Boundary terms in a cluster bound for the t–J–V model on the honeycomb lattice at n = 3/4

Spin-½ electrons move on an infinite two-dimensional lattice with sites A and B in each cell, and the operators c are projected so that no site is doubly occupied. Each cell's bonds, with the far end's cell offset in brackets, are A–B, B–A(1,0), B–A(0,1). Each site has three bonds.

  H = Σ_bonds [−t T_ij + V n_i n_j + J(S_i·S_j − (1/4) n_i n_j)],

with T_ij = Σ_σ (c†_iσ c_jσ + h.c.), n_i = n_i↑ + n_i↓ and S_i the spin at i. Here t = 1, V = 2 and J = 0.3. There are n = 3/4 electrons per site, or 3/2 per cell, and e is the ground-state energy per site.

Take the cluster A00 B00 A01 B01 A10 B10 A11, with sites numbered 1 to 7 in that order. Sites are named by position, so B10 is site B of cell (1,0). Which equalities between the means of equivalent operators raise its lower bound on e most, once the weights of H's own terms are optimized?

Bounds are rounded outwards (lower ones down, upper ones up). Gaps and percentages come from the printed numbers.

Averaging a ground state over the lattice's symmetries keeps its energy and gives equivalent terms equal means. All sites are equivalent. So if a cluster operator h has the same total coefficient, for each type of term, as one cell of H − μ Σ n_i, then 2e − 1.5μ = ⟨h⟩, which is at least the lowest level λ of h over all sectors of particle number and Sᶻ. Each bound has its own best μ, and a cluster's means refer to a mixture of the lowest states of h with the right density. The cluster has the bonds 12 23 25 34 47 56 67. Equal weights give
  h = −(3/7)(T_12 + T_23 + T_25 + T_34 + T_47 + T_56 + T_67) + (9/70)(S_1·S_2 + S_2·S_3 + S_2·S_5 + S_3·S_4 + S_4·S_7 + S_5·S_6 + S_6·S_7) + 0.825(n_1 n_2 + n_2 n_3 + n_2 n_5 + n_3 n_4 + n_4 n_7 + n_5 n_6 + n_6 n_7) − μ[(2/7)(n_1 + n_2 + n_3 + n_4 + n_5 + n_6 + n_7)],
and e ≥ 0.5074 at μ ≈ 7.52. The largest sector has 210 states. Some of the means that should agree are (uncertified)
  T_12 0.342, T_23 0.501, T_34 0.124, T_47 0.515;
  S_1·S_2 −0.047, S_2·S_3 −0.013, S_3·S_4 −0.489, S_4·S_7 −0.138;
  n_1 n_2 0.185, n_2 n_3 0.136, n_3 n_4 0.727, n_4 n_7 0.445;
  n_1 0.962, n_2 0.223, n_3 0.903, n_4 0.816, n_7 0.628.
The optimized weights, at μ = 7.25, round to
  h = −0.21 T_12 − 1.31(T_23 + T_25)/2 − 0.94(T_34 + T_56)/2 − 0.54(T_47 + T_67)/2 + 0.07 S_1·S_2 + 0.42(S_2·S_3 + S_2·S_5)/2 + 0.22(S_3·S_4 + S_5·S_6)/2 + 0.19(S_4·S_7 + S_6·S_7)/2 + 1.085 n_1 n_2 + 2.16(n_2 n_3 + n_2 n_5)/2 + 1.34(n_3 n_4 + n_5 n_6)/2 + 1.19(n_4 n_7 + n_6 n_7)/2 − 1.08 n_1 − 4.01 n_2 − 4.63(n_3 + n_5)/2 − 3.32(n_4 + n_6)/2 − 1.46 n_7.
With 0, 1, 2, … electrons the lowest levels are about 0.00, −4.44, −6.64, −8.37, −9.21, −9.416, −9.416, −9.12. The proved minimum gives e ≥ [−9.4164 + 7.25 × 1.5]/2 = 0.7293. A separate certificate, not shown, has less rounded coefficients, and its own minimum over all particle numbers gives 0.7294.

Upper bounds come from trial states. Uncorrelated sites, filled at random, have energy 2079/1280. A Fermi sea with one fixed spin direction on each site (a net spin of 0.38 per site) gives e ≤ 1.0414. Separate strips holding 11/12 of the bonds, in matrix-product states of bond dimension 120, give e ≤ 0.9094. A gap is the distance from a lower bound to 0.9094, relative to the energy 2079/1280 − 0.9094 ≈ 0.7148 gained over the uncorrelated sites.

If operators F and G are equivalent in the lattice, a multiple of F − G may be added to h, and the best one forces ⟨F⟩ = ⟨G⟩. Below, operators are averaged over the permutations generated by (3 5)(4 6). We write S_ij = ½ c†_i σ c_j + h.c. (σ being the Pauli matrices). For the five types of operator whose means disagree most, among simple ones on up to three orbitals, imposing just the most violated relation gives
  n_3 T_15 − n_1 T_35, with mean 0.112: e ≥ 0.7317;
  n_2 T_13 − n_4 T_37, with mean 0.111: e ≥ 0.7336;
  T_13 − T_37, with mean 0.109: e ≥ 0.7334;
  S_3·S_5 − S_1·S_3, with mean 0.093: e ≥ 0.7318;
  n_4 T_13 − n_1 T_24, with mean 0.084: e ≥ 0.7333.
Each step below makes such trials and keeps the best, reoptimizing all coefficients. An arrow is a translation, and ~ another symmetry.
step | F | G | their sites | ⟨F⟩, ⟨G⟩ before | both after | lower bound | its rise as a share of the starting gap
1 | n_2 T_13 | n_4 T_37 | B00 A00 A01 ~ B01 A01 A11 | 0.145, 0.034 | 0.085 | 0.7336 | 2.3%
2 | n_4 S_3·S_7 | n_2 S_1·S_3 | B01 A01 A11 ~ B00 A00 A01 | 0.046, −0.023 | 0.015 | 0.7387 | 2.8%
3 | n_4 T_35 | n_7 T_24 | B01 A01 A10 ~ A11 B00 B01 | 0.113, 0.031 | 0.062 | 0.7411 | 1.3%
4 | S_3·S_24 | S_2·S_13 | A01 B00 B01 ~ B00 A00 A01 | −0.154, −0.199 | −0.164 | 0.7499 | 4.9%
5 | T_24 | T_13 | B00 B01 ~ A00 A01 | 0.098, 0.018 | 0.080 | 0.7536 | 2.1%
6 | S_4·S_37 | S_2·S_35 | B01 A01 A11 ~ B00 A01 A10 | −0.154, −0.185 | −0.166 | 0.7565 | 1.6%
7 | n_4 S_3·S_6 | n_3 S_2·S_7 | B01 A01 B10 ~ A01 B00 A11 | 0.043, 0.013 | 0.025 | 0.7571 | 0.3%
8 | T_27 | T_36 | B00 A11 ~ A01 B10 | −0.049, −0.097 | −0.074 | 0.7575 | 0.2%
9 | S_4·S_6 | S_1·S_3 | B01 B10 ~ A00 A01 | −0.002, −0.035 | −0.028 | 0.7579 | 0.2%

At step 2 the largest mismatch, 0.088 between T_35 and T_24, would have gained 0.0027, against 0.0051 for the one kept.

Optimizing the weights of H's terms imposes 13 relations and gives 0.7294. Whole families add to that:
family | more relations | lower bound | share of that gap closed
+ S_k·S_ij | 33 | 0.7571 | 15%
+ n_k T_ij | 33 | 0.7497 | 11%
+ n_k S_i·S_j | 33 | 0.7455 | 8.9%
+ T_ij | 5 | 0.7377 | 4.6%
+ n_k n_i n_j | 11 | 0.7377 | 4.6%
+ n_i n_j | 5 | 0.7371 | 4.3%
+ S_i·S_j | 5 | 0.7368 | 4.1%
+ the families on up to two orbitals together | 15 | 0.7467 | 10%
+ the families on up to three orbitals together | 125 | 0.7763 | 26%
The single families' largest mismatches at the optimized weights are S_3·S_25 −0.091 against S_3·S_12 −0.156; n_3 T_15 0.111 against n_1 T_35 −0.001; n_4 S_3·S_7 0.051 against n_2 S_1·S_3 −0.024; T_13 0.159 against T_37 0.050; n_3 n_4 n_7 0.313 against n_1 n_2 n_3 0.297; n_3 n_7 0.547 against n_1 n_3 0.530; S_3·S_5 0.001 against S_1·S_3 −0.092.
The last row took 42 s from a warm start, and the nine chosen relations reach 61% of its gain over their starting point.

The gap 0.1331 of the best bound splits among the terms of H by the difference of their uncertified means:
term | coefficient per site | mean in the bound | in the best trial state | part of the gap
T_ij | −1.5 | 0.414 | 0.342 | 0.108
S_i·S_j | 0.45 | −0.173 | −0.130 | 0.019
n_i n_j | 2.8875 | 0.511 | 0.513 | 0.006

Result: 0.7763 ≤ e ≤ 0.9094, a gap of 19%. The lower bound comes from adding the families on up to three orbitals together, by a separate certificate that is not shown. The best mean-field energy found, 1.0414, is too high by 0.1320 to 0.2651.